A sum of squares for three coupled anharmonic coordinates

(a) A particle in three dimensions has H = −∇² + V with V = x⁴ + y²z² + z⁴ + xy/2 + 2y² + z²/4 (ħ²/2m = 1). E₀ is its lowest energy. Enclose E₀ between a sum of squares and a Gaussian.
(b) As in (a), with V = x⁴ + y²z² + z⁴ + xy/2 + 2y² + z².
(c) As in (a), with V = x⁴ + y²z² + z⁴ + xy/2 + 2y² + 4z².

Bounds are rounded outwards (lower ones down, upper ones up). Gaps and percentages come from the rounded numbers as printed.

(a) For any real vector field W, H = ΣAᵢ†Aᵢ + U with Aᵢ = ∂ᵢ + Wᵢ and U = V + div W − |W|². So E₀ ≥ min U.

W = (5x/4, 5y/4, 5z/4) has div W = 15/4 and |W|² = 25x²/16 + 25y²/16 + 25z²/16, so
  U = x⁴ + y²z² + z⁴ − 25x²/16 + xy/2 + 7y²/16 − 21z²/16 + 15/4
    = (x² − 29/32)² + (z² − 21/32)² + y²z² + (1/4)(x + y)² + 3y²/16 + 1279/512
and E₀ ≥ 1279/512 > 2.49.

W = (x, 4y/3, 7z/6) has div W = 7/2 and |W|² = x² + 16y²/9 + 49z²/36, so
  U = x⁴ + y²z² + z⁴ − x² + xy/2 + 2y²/9 − 10z²/9 + 7/2
    = (x² − 2/3)² + (z² − 5/9)² + y²z² + (1/3)(x + 3y/4)² + 5y²/144 + 445/162
and E₀ ≥ 445/162 > 2.74.

W = (x + y/10, x/10 + 7y/5, z) has div W = 17/5 and |W|² = 101x²/100 + 12xy/25 + 197y²/100 + z², so
  U = x⁴ + y²z² + z⁴ − 101x²/100 + xy/50 + 3y²/100 − 3z²/4 + 17/5
    = (x² − 61/120)² + (z² − 3/8)² + y²z² + (1/150)(x + 3y/2)² + 3y²/200 + 21607/7200
and E₀ ≥ 21607/7200 > 3.00.

Upper bound. Let ψ² be Gaussian with covariance C = [[α, κ, 0], [κ, β, 0], [0, 0, δ]] and mean 0, so that its kinetic energy is tr C⁻¹/4. Here ⟨V⟩ = 3α² + βδ + 3δ² + κ/2 + 2β + δ/4. With α = 1/3, β = 1/3, δ = 1/3 and κ = 0, E₀ ≤ (3/4 + 3/4 + 3/4) + (1/3 + 1/9 + 1/3 + 2/3 + 1/12) = 34/9 < 3.78.

So 3.00 ≤ E₀ ≤ 3.78, a gap of 21% of the zero-point energy (3.73). Numerically (uncertified) E₀ ≈ 3.730. On the same scale the lower bounds 2.49, 2.74 and 3.00 miss it by 33%, 27% and 20%, and the upper by 1.3%.

(b) W = (4x/3, 4y/3, 4z/3) has div W = 4 and |W|² = 16x²/9 + 16y²/9 + 16z²/9, so
  U = x⁴ + y²z² + z⁴ − 16x²/9 + xy/2 + 2y²/9 − 7z²/9 + 4
    = (x² − 19/18)² + (z² − 7/18)² + y²z² + (1/3)(x + 3y/4)² + 5y²/144 + 443/162
and E₀ ≥ 443/162 > 2.73.

W = (x, 4y/3, 4z/3) has div W = 11/3 and |W|² = x² + 16y²/9 + 16z²/9, so
  U = x⁴ + y²z² + z⁴ − x² + xy/2 + 2y²/9 − 7z²/9 + 11/3
    = (x² − 2/3)² + (z² − 7/18)² + y²z² + (1/3)(x + 3y/4)² + 5y²/144 + 995/324
and E₀ ≥ 995/324 > 3.07.

W = (x + y/10, x/10 + 7y/5, 7z/5) has div W = 19/5 and |W|² = 101x²/100 + 12xy/25 + 197y²/100 + 49z²/25, so
  U = x⁴ + y²z² + z⁴ − 101x²/100 + xy/50 + 3y²/100 − 24z²/25 + 19/5
    = (x² − 51/100)² + (z² − 12/25)² + y²z² + (1/100)(x + y)² + y²/50 + 6619/2000
and E₀ ≥ 6619/2000 > 3.30.

Upper bound. Here ⟨V⟩ = 3α² + βδ + 3δ² + κ/2 + 2β + δ. With α = 1/3, β = 1/3, δ = 1/3 and κ = 0, E₀ ≤ (3/4 + 3/4 + 3/4) + (1/3 + 1/9 + 1/3 + 2/3 + 1/3) = 145/36 < 4.03.

So 3.30 ≤ E₀ ≤ 4.03, a gap of 18% of the zero-point energy (3.96). Numerically (uncertified) E₀ ≈ 3.961. On the same scale the lower bounds 2.73, 3.07 and 3.30 miss it by 31%, 23% and 17%, and the upper by 1.7%.

(c) W = (4x/3, 4y/3, 4z/3) has div W = 4 and |W|² = 16x²/9 + 16y²/9 + 16z²/9, so
  U = x⁴ + y²z² + z⁴ − 16x²/9 + xy/2 + 2y²/9 + 20z²/9 + 4
    = (x² − z²/6 − 19/18)² + (35/36)(z² − 1/15)² + x²z²/3 + y²z² + (1/3)(x + 3y/4)² + 5y²/144 + 2z² + 389/135
and E₀ ≥ 389/135 > 2.88.

W = (x, 4y/3, 13z/6) has div W = 9/2 and |W|² = x² + 16y²/9 + 169z²/36, so
  U = x⁴ + y²z² + z⁴ − x² + xy/2 + 2y²/9 − 25z²/36 + 9/2
    = (x² − 2/3)² + (z² − 25/72)² + y²z² + (1/3)(x + 3y/4)² + 5y²/144 + 20399/5184
and E₀ ≥ 20399/5184 > 3.93.

W = (x + y/10, x/10 + 7y/5, 11z/5) has div W = 23/5 and |W|² = 101x²/100 + 12xy/25 + 197y²/100 + 121z²/25, so
  U = x⁴ + y²z² + z⁴ − 101x²/100 + xy/50 + 3y²/100 − 21z²/25 + 23/5
    = (x² − 51/100)² + (z² − 21/50)² + y²z² + (1/100)(x + y)² + y²/50 + 8327/2000
and E₀ ≥ 8327/2000 > 4.16.

Upper bound. Here ⟨V⟩ = 3α² + βδ + 3δ² + κ/2 + 2β + 4δ. With α = 3/8, β = 3/8, δ = 3/16 and κ = −1/40, E₀ ≤ (75/112 + 75/112 + 4/3) + (27/64 + 9/128 + 27/256 − 1/80 + 3/4 + 3/4) < 4.76.

So 4.16 ≤ E₀ ≤ 4.76, a gap of 13% of the zero-point energy (4.70). Numerically (uncertified) E₀ ≈ 4.701. On the same scale the lower bounds 2.88, 3.93 and 4.16 miss it by 39%, 16% and 12%, and the upper by 1.3%.